A biaxial molecular magnet of spin 10 in a field along its medium axis: bounds from sums of squares

A giant spin has the anisotropy D S_z² + E′(S_x² − S_y²), with D = 1 and E′ = 0.3, so that y is its easy axis and z its hard one. The Zeeman field is (5, 0, 0). On the 21 states of S = 10, with [S_x, S_y] = iS_z,
H = 0.3 S_x² − 0.3 S_y² + S_z² − 5 S_x.
Bound the lowest eigenvalue E.

Bounds are rounded outwards (lower ones down, upper ones up). Gaps and percentages come from the printed numbers, unless stated otherwise.

A coherent state along the unit vector n has ⟨S_x²⟩ = 95 n_x² + 5, so ⟨H⟩ = 28.5 n_x² − 28.5 n_y² + 95 n_z² − 50 n_x + 5. At n = (0.44, √0.8064, 0), E ≤ −34.46. At the unrounded minimum the curvatures of ⟨H⟩/S are 9.207 and 24.70, so harmonic fluctuations would lower its −34.465 by (√24.70 − √9.207)²/4, to −35.402 (uncertified). With m the projection on the unrounded best n, the states m = 9 and 8 lie 17.0 and 32.4 above m = 10, and |⟨10|H|8⟩| ≈ 5.62. Mixing m ≥ 8 gives E ≤ −35.416, m ≥ 6 gives E ≤ −35.516, m ≥ 2 gives E ≤ −35.539 and m ≥ −6 gives E ≤ −35.541.

Berezin–Lieb. H is an integral over coherent-state projectors, which resolve the identity, of a function found by S_x → 11 n_x and S_x² → 11·11.5 n_x² − 5.5. So E is at least that function's minimum on the sphere. The function is 37.95 n_x² − 37.95 n_y² + 126.5 n_z² − 55 n_x − 5.5. Adding 37.95 (n² − 1) and completing squares, E ≥ −5.5 − 37.95 − 27.5²/75.9 ≥ −53.42.

Real squares. Adding 0.3 times the Casimir S_x² + S_y² + S_z² = 110 gives H + 33 = 0.6 S_x² + 1.3 S_z² − 5 S_x. Completing each square, E ≥ −33 − 2.5²/0.6 ≥ −43.42. Equality would need the sharp values S_x ≈ 4.17 and S_z = 0, against ΔS_y ΔS_z ≥ |⟨S_x⟩|/2 ≈ 2.085.

Complex squares are positive too, and bring in the commutators:
A = 0.6007 S_x − 2.485, A†A = 0.36084049 S_x² − 2.985479 S_x + 6.175225,
B = 1.3007 S_z − 0.03 iS_y, B†B = 0.0009 S_y² + 1.69182049 S_z² − 0.039021 S_x.
With 0.3007 times the Casimir,
H + 33.077 = 0.6007 S_x² + 0.0007 S_y² + 1.3007 S_z² − 5 S_x = A†A/0.6007 + B†B/1.3007 + r S_y² − 2.485²/0.6007,
where r = 0.0007 − 0.03²/1.3007 ≈ 8.1×10⁻⁶ > 0. So E ≥ −33.077 − 2.485²/0.6007 ≥ −43.36.

Diagonalization gives E ≤ −35.57312, which is about 1.11 below the best coherent state's −34.465. Gaps are shares of that 1.11. The ground state's unrounded moments give ⟨A†A/0.6007⟩ ≈ 4.3, ⟨B†B/1.3007⟩ ≈ 3.5 and ⟨r S_y²⟩ ≈ 0.00064. The harmonic estimate is too high by 15%. The best sums of squares of polynomials of degree d in the spin give these bounds, beside the (uncertified) moments of their dual solutions. Each row has its own certificate, which isn't printed, so d = 1 can beat the rounded squares above.
d | operators | E ≥ | gap | ⟨S_x²⟩ | ⟨S_y²⟩ | ⟨S_z²⟩ | ⟨S_x⟩ | time
1 | 4 | −43.35623 | 701% | 17.12 | 92.83 | 0.05 | 4.14 | 20 ms
2 | 9 | −35.81879 | 22% | 28.97 | 78.60 | 2.43 | 4.67 | 50 ms
3 | 16 | −35.59175 | 1.7% | 28.25 | 79.02 | 2.73 | 4.62 | 0.1 s
4 | 25 | −35.57382 | 0.063% | 28.17 | 79.07 | 2.76 | 4.61 | 0.3 s
exact | – | −35.57313 | – | 28.18 | 79.07 | 2.76 | 4.61 | –

For other spins, with the linear terms multiplied by S/10, the energy, that scale and each method's gap are below. The row S = 10 uses the figures above, and the others unrounded ones.
S | E ≤ | scale | Berezin–Lieb | real squares | d = 1 | d = 2
5/2 | −1.76 | 0.702 | 677% | 215% | 209% | 0.76%
5 | −8.03 | 0.889 | 1020% | 402% | 396% | 8.5%
10 | −35.57 | 1.11 | 1608% | 707% | 701% | 22%
20 | −151.74 | 2.01 | 1735% | 791% | 788% | 12%
40 | −626.68 | 3.91 | 1764% | 819% | 817% | 6.0%